Bounds on ground-state correlations in the t–J model on the square lattice with diagonal bonds at n = 1/3

Spin-½ electrons move on an infinite two-dimensional lattice, and the operators c are projected so that no site is doubly occupied. The bond vectors, in the lattice basis, are of two types:
  α (sides): (1,0), (0,1), with t = 1, J = 1
  β (diagonals): (1,1), (1,−1), with t = 0.5, J = 0.25
Each site has eight bonds.

  H = Σ_bonds [−t T_ij + J(S_i·S_j − (1/4) n_i n_j)],

with T_ij = Σ_σ (c†_iσ c_jσ + h.c.), n_i = n_i↑ + n_i↓ and S_i the spin at i. There are n = 1/3 electrons per site, and e is the ground-state energy per site. What can be proved about ⟨S(00)·S(11)⟩ and ⟨T(00,11)⟩ and about other local means, in any ground state averaged over the translations and point symmetries of H? Sites are named by position, so 10 is the site at (1,0).

Bounds and proved ranges are rounded outwards (lower ends down, upper ends up), and a tiny safety margin can shift even round values. Percentages and ratios come from the printed numbers.

Averaging also over spin rotations changes none of the means bounded here. The state's expectation values (moments) have the given density, and obey four more kinds of constraint. Minimizing and maximizing a mean over all symmetric moments that do so is a semidefinite program, whose dual certifies the range.

Positivity: ⟨O†O⟩ ≥ 0 for every O on one bond, and for all linear combinations of the following. Operators are taken from windows: those of radius 0 to 3, counted in bonds, around the sites 00 01 02 10 11 hold 5, 19, 41 and 71 sites. The largest supplies c_i. That of radius 0 supplies S_i; n_i; c†_i c_j; c_i c_j; ñ_i c_j; S_i c_j; S_i S_j; S_i c_l; ñ_i c_l. Here a pair i, j is a bond; l is two bonds from i; ñ_i = n_i − 2/3. Adjoints and all spin components are included. Positivity is also imposed for all O on the sites 00 01 10 11. These involve 609 moments and give e ≥ −1.331.

Energy: a ground state lies below every trial state. Uncorrelated sites, filled at random, have energy −5/72. A Fermi sea with one fixed spin direction on each site (a net spin of 0.17 per site) gives e ≤ −0.921. Separate strips holding 13/16 of the bonds, in matrix-product states of bond dimension 120, give e ≤ −1.126. So the moments' energy is held below −1.126.

Stationarity: ⟨[H, O]⟩ = 0 for every number-conserving O. A search among O of low degree gave no independent equations with no new moments.

Stability: the state is a ground state of H − μN for some chemical potential μ, so ⟨O†[H − μN, O]⟩ ≥ 0. This is imposed for linear combinations of one-site operators from the window of radius 0. Since μ is unknown, they have to conserve N. For Hermitian O it is the sum rule ⟨[O, [H, O]]⟩ ≥ 0:
  O = n(00) gives 4⟨T(00,01)⟩ + 2⟨T(00,11)⟩ ≥ 0;
  O = Sᶻ(00) gives ⟨T(00,01)⟩ − (8/3)⟨S(00)·S(01)⟩ + 0.5⟨T(00,11)⟩ − (2/3)⟨S(00)·S(11)⟩ ≥ 0.

The table has the proved ranges as constraints are added, and then as some are weakened again.
constraints | ⟨S(00)·S(11)⟩ | ⟨T(00,11)⟩ | seconds
single bonds and energy | −0.251 to 0.084 | −0.300 to 0.667 | <0.1
positivity and energy | −0.102 to 0.039 | 0.158 to 0.418 | 4
+ stationarity | −0.102 to 0.039 | 0.158 to 0.418 | 4
+ stability | −0.102 to 0.039 | 0.158 to 0.418 | 4
all four, with the mean-field ceiling −0.921 | −0.127 to 0.057 | 0.046 to 0.458 | 4
no energy ceiling | −0.167 to 0.084 | −0.252 to 0.482 | 4
no energy ceiling and no stability | −0.167 to 0.084 | −0.482 to 0.482 | 3
For ⟨S(00)·S(11)⟩, stationarity leaves the range as it is. With no ceiling it is 1.8 times as wide. For ⟨T(00,11)⟩, stationarity leaves the range as it is. With no ceiling it is 2.8 times as wide, and there stability cuts 24% of the range.

With all constraints, the proved ranges are these, beside uncertified values.
mean | bonds apart | proved range | best trial state | mean field
⟨T(00,11)⟩ | 1 | 0.158 to 0.418 | 0.252 | 0.178
⟨T(00,01)⟩ | 1 | 0.254 to 0.458 | 0.376 | 0.372
⟨T(02,10)⟩ | 2 | −0.109 to 0.192 | 0.061 | −0.069
⟨T(00,02)⟩ | 2 | −0.100 to 0.292 | 0.124 | −0.043
⟨S(00)·S(11)⟩ | 1 | −0.102 to 0.039 | −0.016 | 0.026
⟨S(00)·S(01)⟩ | 1 | −0.086 to 0.022 | −0.030 | 0.019
⟨S(02)·S(10)⟩ | 2 | −0.138 to 0.055 | −0.001 | 0.027
⟨S(00)·S(02)⟩ | 2 | −0.148 to 0.054 | −0.005 | 0.028
⟨n(00) n(11)⟩ | 1 | 0.011 to 0.207 | 0.098 | 0.103
⟨n(00) n(01)⟩ | 1 | 0.018 to 0.184 | 0.086 | 0.077
⟨n(02) n(10)⟩ | 2 | 0.003 to 0.247 | 0.109 | 0.110
⟨n(00) n(02)⟩ | 2 | 0.001 to 0.245 | 0.108 | 0.111

The sign of the spin correlation is left open for ⟨S(00)·S(11)⟩, ⟨S(00)·S(01)⟩, ⟨S(02)·S(10)⟩ and ⟨S(00)·S(02)⟩. The ranges exclude none of the mean-field values. The energy itself is known to 19% of the 1.057 gained over the uncorrelated sites: −1.331 ≤ e ≤ −1.126.